Sturm sequences for a biaxial spin 5 in a field

A spin 5 has H = D(Sᶻ)² + bSᶻ + g[(S⁺)² + (S⁻)²]/2, in the sector of odd Sᶻ. Enclose the two lowest levels E₀ and E₁ for
  (a) D = 1, b = 2, g = 1
  (b) D = 3, b = 8, g = 1
  (c) D = −2, b = −6, g = 3
  (d) D = 3, b = −1, g = 3

Bounds are rounded outwards (lower ones down, upper ones up), and square roots are rounded up. Percentages come from the rounded numbers as printed, and are rounded up.

(a) In the states with Sᶻ = 2k − 5, for k = 0 to 5, H is tridiagonal, and the squared element from k to k + 1 is cₖ = g²(k + 1)(2k + 1)(5 − k)(9 − 2k). The diagonal is d = (15, 3, −1, 3, 15, 35), and c = (45, 168, 225, 168, 45). With √c ≤ (6.8, 13, 15, 13, 6.8), Gershgorin gives E₀ ≥ −29. Gaussian elimination writes H − E as a sum of squares, weighted by the pivots q₀ = d₀ − E and qₖ₊₁ = dₖ₊₁ − E − cₖ/qₖ. By Sylvester's law of inertia, as many are negative as there are levels below E. They are exact fractions, shown rounded:
E | pivots (rounded) | levels below E
−20.6 | 35.60, 22.34, 12.08, 4.97, 1.81, 30.73 | 0
−20.5 | 35.50, 22.23, 11.94, 4.66, −0.54, 138.54 | 1
−2.8 | 17.80, 3.27, −49.55, 10.34, 1.55, 8.85 | 1
−2.7 | 17.70, 3.16, −51.50, 10.07, 1.01, −6.66 | 2
So −20.6 < E₀ < −20.5 and −2.8 < E₁ < −2.7. E₁ − E₀ is 17.8 to within 0.6%.

(b) The diagonal is d = (35, 3, −5, 11, 51, 115), and c = (45, 168, 225, 168, 45). With √c ≤ (6.8, 13, 15, 13, 6.8), Gershgorin gives E₀ ≥ −33.
E | pivots (rounded) | levels below E
−20.3 | 55.30, 22.49, 7.83, 2.56, 5.67, 127.37 | 0
−20.2 | 55.20, 22.38, 7.69, 1.96, −14.52, 138.30 | 1
3.8 | 31.20, −2.24, 66.12, 3.80, 2.96, 95.98 | 1
3.9 | 31.10, −2.35, 62.68, 3.51, −0.76, 170.56 | 2
So −20.3 < E₀ < −20.2 and 3.8 < E₁ < 3.9. E₁ − E₀ is 24.1 to within 0.5%.

(c) The diagonal is d = (−20, 0, 4, −8, −36, −80), and c = (405, 1512, 2025, 1512, 405). With √c ≤ (20.2, 38.9, 45, 38.9, 20.2), Gershgorin gives E₀ ≥ −100.2.
E | pivots (rounded) | levels below E
−92.9 | 72.90, 87.34, 79.59, 59.46, 31.47, 0.03 | 0
−92.8 | 72.80, 87.24, 79.47, 59.32, 31.31, −0.14 | 1
−69.8 | 49.80, 61.67, 49.28, 20.71, −39.21, 0.13 | 1
−69.7 | 49.70, 61.55, 49.14, 20.49, −40.10, −0.20 | 2
So −92.9 < E₀ < −92.8 and −69.8 < E₁ < −69.7. E₁ − E₀ is 23.1 to within 0.5%.

(d) The diagonal is d = (80, 30, 4, 2, 24, 70), and c = (405, 1512, 2025, 1512, 405). With √c ≤ (20.2, 38.9, 45, 38.9, 20.2), Gershgorin gives E₀ ≥ −81.9.
E | pivots (rounded) | levels below E
−61 | 141.00, 88.13, 47.84, 20.67, 11.87, 96.87 | 0
−60 | 140.00, 87.11, 46.64, 18.58, 2.64, −23.36 | 1
−7 | 87.00, 32.34, −35.75, 65.65, 7.97, 26.17 | 1
−6 | 86.00, 31.29, −38.32, 60.84, 5.15, −2.65 | 2
So −61 < E₀ < −60 and −7 < E₁ < −6. E₁ − E₀ is 54 to within 1.9%.